²⁹Al in Elliott's model with Majorana exchange and pairing: Casimir bounds

²⁹Al is modelled as five protons and eight neutrons in the sd shell, a finite basis of six oscillator orbitals, outside ¹⁶O. In MeV,
H = −0.02 Q·Q − M − 0.4 P,
where Q = Σ √(16π/5) r²Y₂ is Elliott's quadrupole operator within the shell (oscillator length 1), M sums the exchange of positions over all pairs, and P is isovector pairing, which has the eigenvalue 6 on one fully coherent L = S = 0 pair. Bound the ground-state energy E.

After allowing for any numerical error, bounds are rounded outwards (lower ones down, upper ones up). Gaps come from the printed numbers.

E is at least the sum of the terms' separate minima, which group theory bounds. Q·Q = 4C − 3L(L + 1) ≤ 4C, with the SU(3) Casimir C = λ² + μ² + λμ + 3λ + 3μ. The orbital symmetry is a Young diagram of 13 boxes, with at most four columns (for the four spin–isospin states), the first two holding at least 8. Its greatest C comes from giving its rows to orbitals (n_z, n_x, n_y) in an extreme order, with λ = Σ(n_z − n_x) and μ = Σ(n_x − n_y). For [4 4 3 2],
4·(2,0,0) + 4·(1,1,0) + 3·(0,2,0) + 2·(1,0,1) = (14, 10, 2), so (λ, μ) = (4, 8) and C = 148.
Another order gives 4·(2,0,0) + 4·(1,1,0) + 3·(1,0,1) + 2·(0,2,0) = (15, 8, 3), so (λ, μ) = (7, 5) and C = 145.
M is fixed by the diagram, as pairs in a row minus pairs in a column: 16 − 16 = 0.
The best eight of the 15 diagrams are:
diagram | quanta | (λ, μ) | C | M | −0.08 C − M
[4 4 3 2] | (14, 10, 2) | (4, 8) | 148 | 0 | −11.84
[4 4 3 1 1] | 4·(2,0,0) + 4·(1,1,0) + 3·(0,2,0) + (1,0,1) + (0,1,1) = (13, 11, 2) | (2, 9) | 136 | −2 | −8.88
[4 3 3 3] | 4·(2,0,0) + 3·(1,1,0) + 3·(1,0,1) + 3·(0,2,0) = (14, 9, 3) | (5, 6) | 124 | −3 | −6.92
[4 4 2 2 1] | 4·(2,0,0) + 4·(1,1,0) + 2·(1,0,1) + 2·(0,2,0) + (0,1,1) = (14, 9, 3) | (5, 6) | 124 | −4 | −5.92
[4 3 3 2 1] | 4·(2,0,0) + 3·(1,1,0) + 3·(0,2,0) + 2·(1,0,1) + (0,1,1) = (13, 10, 3) | (3, 7) | 109 | −6 | −2.72
[4 4 2 1 1 1] | 4·(2,0,0) + 4·(1,1,0) + 2·(1,0,1) + (0,2,0) + (0,1,1) + (0,0,2) = (14, 7, 5) | (7, 2) | 94 | −7 | −0.52
[4 3 3 1 1 1] | 4·(2,0,0) + 3·(1,1,0) + 3·(1,0,1) + (0,2,0) + (0,1,1) + (0,0,2) = (14, 6, 6) | (8, 0) | 88 | −9 | 1.96
[4 3 2 2 2] | 4·(2,0,0) + 3·(1,1,0) + 2·(1,0,1) + 2·(0,2,0) + 2·(0,1,1) = (13, 9, 4) | (4, 5) | 88 | −9 | 1.96

The SO(5) quasi-spin Casimir gives P = (13 − v)(17 − v)/8 + [t(t + 1) − T(T + 1)]/2, when v nucleons of isospin t are unpaired. For T ≥ 3/2, its greatest values are 45/2 at (v, t, T) = (1, 1/2, 3/2), 20 at (1, 1/2, 5/2), 35/2 at (3, 3/2, 3/2), 33/2 at (1, 1/2, 7/2) and 16 at (3, 1/2, 3/2). Together, E ≥ −11.84 − 0.4·(45/2) = −20.84 MeV.

The density-matrix conditions DQG (⟨O†O⟩ ≥ 0 for O quadratic in the nucleon operators) and T1, T2 (⟨O†O + OO†⟩ ≥ 0 for cubic O), averaged over isospin with ⟨T²⟩ ≥ 15/4, treat the terms together. The caps Q·Q ≤ 592, M ≤ 0 and P ≤ 45/2 can be added to them. Gaps to the best upper bound are shares of the quadrupole energy's cap, 11.84 MeV, and the relaxations' means are uncertified.
method | bound | gap | ⟨Q·Q⟩ | ⟨M⟩ | ⟨P⟩ | time
separate minima | ≥ −20.84 | 32% | – | – | – | –
DQG | ≥ −32.32 | 129% | 962.16 | 2.97 | 25.25 | 50 ms
DQG, caps | ≥ −20.84 | 32% | 592.00 | 0.00 | 22.50 | 60 ms
DQG, T1, T2 | ≥ −21.96 | 41% | 625.49 | 1.82 | 19.06 | 0.7 s
DQG, T1, T2, caps | ≥ −20.40 | 28% | 585.07 | 0.00 | 21.74 | 0.7 s
Hartree–Fock | ≤ −13.83 | – | 521.94 | −0.003 | 8.50 | 0.1 s
diagonalization | ≤ −17.06 | – | 541.58 | −0.12 | 15.89 | 7 s

The DQG optimum exceeds Q·Q's cap by 370.16, M's cap by 2.97 and P's cap by 2.75. Adding one cap alone raises its bound to −25.15 for Q·Q, −28.29 for M and −31.65 for P. With T1 and T2, the optimum exceeds Q·Q's cap by 33.49 and M's cap by 1.82. Bounding only the mean of T² admits states of lower isospin, for which these caps needn't hold. In the best trial state, the terms fall short of their caps by 0.02·(592 − 541.58) ≈ 1.01 MeV (Q·Q), 1·(0 − (−0.12)) ≈ 0.12 MeV (M) and 0.4·(22.5 − 15.89) ≈ 2.64 MeV (P). In all, −20.40 ≤ E ≤ −17.06 MeV, with the lower bound from the row for DQG, T1, T2 and caps, whose own certificate isn't printed. Since no other term can pass its cap, the ground state has ⟨Q·Q⟩ ≥ (17.06 − 1·0 − 0.4·(45/2))/0.02 ≥ 403.